Weighted cluster bounds for the symmetric periodic Anderson model on the comb at n = 2

Spin-½ electrons move on an infinite one-dimensional lattice with sites A and B in each cell. Each site i also has a second orbital, labelled i′. Each cell's bonds, with the far end's cell offset in brackets, are of two types:
  α (backbone): A–A(1), with t = 1
  β (teeth): A–B, with t = 2
Coordination numbers are 3 for A, and 1 for B.

  H = −Σ_bonds t T_ij + Σ_sites [(U₂/2) q_i′² − v T_ii′],

with T_ij = Σ_σ (c†_iσ c_jσ + h.c.) and q_i = n_i − 1. Here U₂ = 4 and v = 1. There are n = 2 electrons per site, or 4 per cell, and e is the ground-state energy per site. How well do clusters of 2 to 4 sites, and stars, bound e from below?

Bounds are rounded outwards (lower ones down, upper ones up), and levels are rounded down unless marked “about”. Unless stated otherwise, gaps and percentages come from the printed numbers.

Single bonds. Sharing each site's terms equally among its bonds writes H as a sum of two-site operators h.
  α, 1 per cell (1 = A, 2 = A): h = −T_12 − (1/3)(T_11′ + T_22′) + (2/3)(q_1′² + q_2′²). With N = 0 to 8 electrons the lowest levels are 4/3, 0.5 − (1/6)√5 ≥ 0.1273, −1.0565, −1.7205, −2.1579, −1.7205, −1.0565, 0.5 − (1/6)√5 ≥ 0.1273 and 4/3.
  β, 1 per cell (1 = A, 2 = B): h = −2 T_12 − (1/3) T_11′ − T_22′ + (2/3) q_1′² + 2 q_2′². The levels are 8/3, −0.1036, −2.5351, −3.6994, −4.3290, −3.6994, −2.5351, −0.1036 and 8/3.
The minima add, so e ≥ [−2.1579 − 4.329]/2 ≥ −3.2435.

Stars. Give each site its own terms and half of each of its bonds. Its neighbours then enter through a single orbital 2, with hopping ½√(Σt²).
  A: Σt² = 2 × 1² + 2², so h = −√1.5 T_12 − T_11′ + 2 q_1′², with lowest levels 2, −0.5197, −2.1979, −2.7864, −2.1979, −0.5197 and 2 for N = 0 to 6.
  B: Σt² = 2², so h = −T_12 − T_11′ + 2 q_1′², with lowest levels 2, −0.4812, −1.9519, −2.3764, −1.9519, −0.4812 and 2 for N = 0 to 6.
So e ≥ [−2.7864 − 2.3764]/2 = −2.5814.

Upper bounds come from trial states. Uncorrelated sites, filled at random so as to minimize just the on-site terms, have energy about −1.2361. A Hartree–Fock state in a doubled cell (local spins up to 0.46 per orbital, hardly any net spin) gives e ≤ −2.4009. Matrix-product states of bond dimension 16, 40 and 100 give e ≤ −2.4287, −2.4414 and −2.4417. A gap is the distance from a lower bound to −2.4417, relative to the energy −1.2361 + 2.4417 = 1.2056 gained over the uncorrelated sites.

Anderson's clusters. Averaging a ground state over the lattice's symmetries keeps its energy and gives equivalent terms equal means. So if a cluster operator h has the same total coefficient, for each type of term, as one cell of H, then 2e = ⟨h⟩, which is at least the lowest level λ of h over all sectors of particle number and Sᶻ. Particle–hole symmetry makes a chemical potential unnecessary. A cluster's means refer to the lowest state of h, or to a mixture if there are several. The table gives the lower bound on e when each total is shared equally, and when the shares are optimized. Sites are named by position, so B1 is site B of cell 1.
row | sites | shape | bonds | largest sector | equal weights | optimized | gap | seconds
(a) | A0 B0 A1 | path | 1α 1β | 400 | −2.7307 | −2.6415 | 17% | 0.2
(b) | A0 B0 A1 B1 | path | 1α 2β | 4900 | −2.5604 | −2.5604 | 9.8% | 3
(c) | A0 A1 B1 A2 | star | 2α 1β | 4900 | −2.6983 | −2.4849 | 3.6% | 13

Number the sites as listed, from 1. Row (a) has bonds α 13, β 12. In its certificate, h is the sum over rows of the coefficient times the average of the operators.
operators | equal share | mean at equal shares (uncertified) | optimized coefficient, rounded
T_ii′ on A, total −1:
  T_11′ | 1/2 | 0.49 | −0.96
  T_33′ | 1/2 | 1.45 | −0.04
q_i′² on A, total 2:
  q_1′² | 1/2 | 0.05 | 2.01
  q_3′² | 1/2 | 0.23 | −0.01
The terms that leave no choice add −T_22′ − T_13 − 2 T_12 + 2 q_2′².
With 0, 1, 2, … electrons the lowest levels are about 4.00, 0.93, −2.00, −3.94, −5.10, −5.286, −5.283, −5.286, −5.10, −3.94, −2.00, 0.93, 4.00. The proved minimum gives e ≥ −5.2860/2 = −2.6430. A separate certificate, not shown, has less rounded coefficients, and its own minimum over all particle numbers gives −2.6415. Equal weights let ⟨T_33′⟩ exceed ⟨T_11′⟩ by 0.96, and the optimum brings both to about 0.54.

Reweighting (a) gains 0.0892, or 31% of its gap at equal weights. By the unrounded bounds of separate runs, reweighting only T_ii′ gives 84% of that gain and only q_i′² gives 37%.

The gap 0.1998 of (a) splits among the terms of H by the difference of their uncertified means:
term | coefficient per site | mean in the bound | in the best trial state | part of the gap
T_ii′ on A | −0.5 | 0.54327 | 0.73941 | −0.098
T_ii′ on B | −0.5 | 1.07807 | 0.82342 | 0.127
T_ij on α bonds | −0.5 | 1.19224 | 0.45684 | 0.368
T_ij on β bonds | −1 | 1.47583 | 1.64878 | −0.173
q_i′² on A | 1 | 0.06604 | 0.10123 | 0.035
q_i′² on B | 1 | 0.17515 | 0.11567 | −0.059

Result: −2.4849 ≤ e ≤ −2.4417, a gap of 3.6%. The lower bound comes from row (c), by a separate certificate that is not shown. The best mean-field energy found, −2.4009, is too high by 0.0408 to 0.0840.